Second-order bounds on the spin population of Ga in quartet GaGe

GaGe has a bond of 2.50 Å, with z pointing from Ga to Ge. Ĥ is the Coulomb Hamiltonian of 7 electrons (56 more are frozen) in 8 orbitals: 13σ² 14σ² 15σ¹ 7π² of Hartree–Fock (ROHF) in cc-pVTZ, and the 3 virtual combinations closest to the STO-3G space. Its rounded integrals define a finite-basis problem, not the continuum one. Energies are in Eh, with totals counted from E(ROHF) = −3998.674 Eh. The spin-averaged Fock levels are 13σ −0.596 (70% on Ge), 14σ −0.407 (72% on Ga), 15σ −0.133 (58% on Ge), 7π −0.115 (82% on Ge), 8π 0.137 (82% on Ga) and 16σ 0.330 (56% on Ga). Percentages are uncertified weights of orbitals on atoms and, below, of vectors in excitations i → a of the ROHF determinant (only the largest are listed).

ψ is the lowest of 352 ⁴A₂ states (in C₂v), and A is the spin population of Ga, n↑ − n↓ on that atom for the largest S_z. Operators are projected on these states. Atomic orbitals are the valence STO-3G functions, projected on the active orbitals and Löwdin-orthogonalized. Enclose ⟨A⟩ in ψ with a width quadratic in the error of the trial states φ: Ritz vectors in the Hartree–Fock determinant's Krylov spaces. A sharp floor under the second level may be used. Bounds are rounded outwards. Widths are taken from the printed bounds; other table entries, intermediate steps and diagnostics use unrounded values.

As exceptions, shares of the width and ratios quoted in the text come from the printed numbers. The bound s on the sine of φ's angle to ψ is rounded up.

The one-electron matrix of n↑ has the rounded eigenvalues 0 (×4), 1 (×4). Filling the unrounded ones from either end with 5 up spins and 2 down spins gives A₋ = −1 ≤ A ≤ A₊ = 4. The second ⁴A₂ level (57% 14σ → 15σ), rounded down, is β = 0.082. A verified Cholesky factorization of Ĥ − β plus a rank-one term proves that only ψ lies below it (this step needs the whole matrix, and is not timed below). Let E and a be the means in φ, r = (Ĥ − E)φ, σ = ‖r‖ and f = (A − a)φ. By Temple and Eckart, the sine of φ's angle to ψ is at most s = σ/√(σ² + (β − E)²).

For x ⊥ φ, subtracting [Ĥ, |x⟩⟨φ| − |φ⟩⟨x|] from A leaves ⟨A⟩ unchanged since ψ is an eigenstate (the hypervirial theorem). In φ, the mean becomes a′ = a − 2⟨r, x⟩ and the spread ρ = ‖f − Kx‖, where K is Ĥ − E projected off φ. Splitting ψ along and across φ then puts ⟨A⟩ between a′ ∓ 2sρ + s²(A∓ − a′ ∓ 2σ‖x‖), and solving Kx ≈ f removes the term linear in s.

Krylov 8 has E = −0.0431 and σ = 0.005263, so s = 0.005263/√(0.005263² + 0.1251²) ≈ 0.0421. It has a = 0.88330, ‖f‖ = 0.8325 and ⟨r, f⟩ = −0.000913. On f, K has mean 0.25485 and root mean square 0.31505, so the best multiple is x = (0.25485/0.31505²) f = 2.57 f, with ρ = 0.8325×√(1 − (0.25485/0.31505)²) ≈ 0.489. With x minimizing ρ among m vectors f, Kf, …:
m | ms | ρ | ‖x‖ | a′ | 2sρ | lower | upper
0 | – | 0.832 | 0 | 0.88330 | 0.0700 | 0.80 | 0.96
1 | 0.6 | 0.489 | 2.14 | 0.88799 | 0.0411 | 0.843 | 0.935
2 | 3 | 0.290 | 3.73 | 0.89370 | 0.0244 | 0.865 | 0.924
4 | 4 | 0.123 | 4.90 | 0.89809 | 0.0103 | 0.884 | 0.914
8 | 6 | 0.0112 | 5.26 | 0.89928 | 0.000940 | 0.894 | 0.906
16 | 9 | 0.000124 | 5.26 | 0.89929 | 1.04×10⁻⁵ | 0.8958 | 0.9049

At m = 16 the bounds are 0.89929 − 1.04×10⁻⁵ − 0.00177×(1.899 + 0.055) and 0.89929 + 1.04×10⁻⁵ + 0.00177×(3.101 + 0.055). The two terms in ρ are then 0.23% of the width, against 88% at m = 0. The last x is 39% 7π → 8π, 39% 14σ → 15σ and 6.4% 14σ 7π → 15σ 8π, and its largest contributions to a′ − a are 0.0093 (14σ → 15σ), 0.0034 (7π → 8π) and 0.0018 (13σ → 15σ).

Diagonalization gives 0.89922, from which these errors are counted. Each row uses the first m within 15% of its best width, and the last column divides its width by 0.114, the distance from ROHF's 0.785 to the uncertified true 0.899 (A₋ or A₊ marks a bound no better than that):
φ | dimension | σ | s | error of a | of the last a′ | width at m = 0 | m used | lower | upper | relative width
ROHF | 1 | 0.171 | 0.903 | −0.11 | 0.037 | 5.0 | 0 | A₋ | A₊ | 44
Krylov 2 | 2 | 0.0654 | 0.482 | −0.11 | −0.0089 | 2.7 | 8 | 0.2 | 1.8 | 14
Krylov 4 | 4 | 0.0198 | 0.158 | −0.088 | −0.0058 | 0.63 | 8 | 0.83 | 0.98 | 1.3
Krylov 6 | 6 | 0.0112 | 0.0891 | −0.040 | −0.00048 | 0.35 | 8 | 0.880 | 0.927 | 0.41
Krylov 8 | 8 | 0.00526 | 0.0421 | −0.016 | 7.1×10⁻⁵ | 0.16 | 16 | 0.8958 | 0.9049 | 0.080
Krylov 12 | 12 | 0.000844 | 0.00675 | −0.00079 | −1.3×10⁻⁶ | 0.023 | 16 | 0.89913 | 0.89937 | 0.0021

For ROHF the commutator gains less than 15%. From Krylov 2 to Krylov 12, s falls 71-fold, the plain width 120-fold and the corrected one 6700-fold. The ROHF value, 0.785142, is first excluded by Krylov 4, and Krylov 12 proves that correlation in this space raises ⟨A⟩ by 0.11398 to 0.11423. ⟨A⟩ is positive, as Krylov 2 is the first to prove. Of the uncertified shift, 0.114, changes of spin occupation (chiefly 14σ +0.025, 15σ −0.044, 7π −0.046, 8π +0.041 and 16σ +0.015) supply 0.036. The other 0.078 is off-diagonal, A_pq times the spin density matrix, with its largest terms from 7π–8π (4×0.386×0.0431 ≈ 0.067) and 14σ–15σ (2×0.246×0.0563 ≈ 0.028).

Changing Ga–Ge from 2.50 Å, with new orbitals, Krylov 12 gives:
Ga–Ge | ROHF | range | s | m | ρ | a′ | lower | upper
2.20 Å | 1.06 | [−1, 4] | 0.0081 | 16 | 6.3×10⁻⁵ | 1.11869 | 1.11854 | 1.11888
2.90 Å | 0.64 | [−1, 4] | 0.0052 | 16 | 0.00014 | 0.72716 | 0.72711 | 0.72725
3.40 Å | 0.62 | [−1, 4] | 0.011 | 16 | 0.00014 | 0.66185 | 0.66167 | 0.66219
4.00 Å | 0.8 | [−1, 4] | 0.012 | 16 | 0.00018 | 0.79710 | 0.79687 | 0.79750

So ⟨A⟩ is lower at 3.40 Å than at any other value shown.